Is Seidl's plan optimal for two particles with a Gaussian repulsion?

On a continuous line, the unit cells from x = 0 to 6 have constant densities ρ = A 0.95, B 0.45, C 0.25, D 0.15, E 0.1, F 0.1. Pairs at distance d repel with w = exp(−d²/12.25). V is the least mean repulsion of any plan, a joint distribution of the 2 positions with density ρ.

Bounds on V are rounded outwards (lower ones down, upper ones up), and percentages come from the printed numbers. Numbers after “at least” are rounded down, and those after “within” up, as is the constant κ.

With ∫xρ = 3.3 and ∫x²ρ ≈ 9.87, the mean d² of a pair is at most 2(9.87 − 10.89/2) = 8.85, which would need a fixed centre of mass. As w is falling and convex in d², V ≥ 0.485.

The running totals of ρ are 0.95, 1.4, 1.65, 1.8, 1.9, 2. Seidl's plan puts particles where they reach t and t + 1, for t uniform in (0, 1), moving linearly through
t | positions | repulsion, at the unrounded positions
0 | 0, 1.11 | 0.904
0.4 | 0.42, 2 | 0.816
0.65 | 0.68, 3 | 0.645
0.8 | 0.84, 4 | 0.443
0.9 | 0.95, 5 | 0.262
0.95 | 1, 5.5 | 0.191
1 | 1.11, 6 | 0.142
Integrating over t gives V ≤ 0.663755. The plan would be optimal if w were convex in d, but w is concave below d ≈ 2.47. The tangent at d = 3.93 stays under w down to 0, and using it on that stretch makes w convex and gives V ≥ 0.591273. The two differ because neighbours come within 1.12.

A plan on cell centres becomes a continuous one, with the same distances, when all particles slide together across their cells. This one gives V ≤ 0.665:
probability | cells | d | repulsion, rounded
0.35 | AB | 1 | 0.9216
0.25 | AC | 2 | 0.7214
0.15 | AD | 3 | 0.4797
0.1 | AE | 4 | 0.2709
0.1 | AF | 5 | 0.1299
0.05 | BB | 0 | 1.0000

For a lower bound, take any plan and round each coordinate up or down at random, independently and without bias, to a mesh of spacing h. That adds a variance of h²/6 on average, so if w″ ≤ κ the repulsion rises by at most κh²/6 for each pair. Here w″ peaks at d² = 18.375, and κ = 0.0729 suffices. Whatever the plan, each cell's weight goes equally to its ends, giving node occupations m. So for any potential u on the nodes, the rounded plan costs at least the mesh bound, Σmu + min(repulsion − Σu), minimized over all their configurations. For h = 1, with an optimal u rounded:
x = 0, 1, 2, 3, 4, 5, 6: m = 0.475, 0.7, 0.35, 0.2, 0.125, 0.1, 0.05; u = 0.67, 0.87, 0.792, 0.55, 0.341, 0.141, 0
Rounded down, Σmu is 1.3711 and the minimum is −0.7406, with particles at 0 and 2.

Finer meshes, with upper bounds from sliding plans across cells of side h (the best of which stands for V in gap/V), give
h | nodes | mesh bound | κh²/6, rounded up | V ≥ | V ≤ | gap/V | time
1 | 7 | 0.630 | 0.013 | 0.617 | 0.665 | 7.5% | 0.01 s
1/2 | 13 | 0.6405 | 0.0031 | 0.6374 | 0.6496 | 1.9% | 0.01 s
1/4 | 25 | 0.6432 | 0.0008 | 0.6424 | 0.6456 | 0.50% | 0.01 s
1/8 | 49 | 0.64386 | 0.00019 | 0.64367 | 0.64445 | 0.12% | 0.02 s
1/16 | 97 | 0.644065 | 0.000048 | 0.644017 | 0.644214 | 0.031% | 0.03 s
1/32 | 193 | 0.644112 | 0.000012 | 0.644100 | 0.644150 | 0.0078% | 0.07 s

In the finest mesh plan, particles can coincide, and the centre of mass has variance 0.44, against 0.67 in Seidl's. A particle's mean distance to its nearest neighbour, by its cell, is (uncertified)
cell | A | B | C | D | E | F
Seidl's plan | 2.12 | 1.72 | 1.95 | 2.74 | 3.61 | 4.49
mesh plan | 2.36 | 0.70 | 2.35 | 3.19 | 3.94 | 4.73

The best of these bounds are 0.644100 ≤ V ≤ 0.644150, so Seidl's plan is too high by at least 3.0%. Changing the range in w = exp(−d²/s), and taking the better of the mesh h = 1/16 and the bounds from Seidl's plan:
s | V ≥ | V ≤ | Seidl's plan | which is
1 | 0.0761430 | 0.0761439 | 0.0761439 | within 0.0012%, but not proved optimal
4 | 0.378120 | 0.378512 | 0.381163 | too high by at least 0.70%
30.25 | 0.8072 | 0.8074 | 0.8304 | too high by at least 2.8%
110.25 | 0.9355 | 0.9356 | 0.9471 | too high by at least 1.2%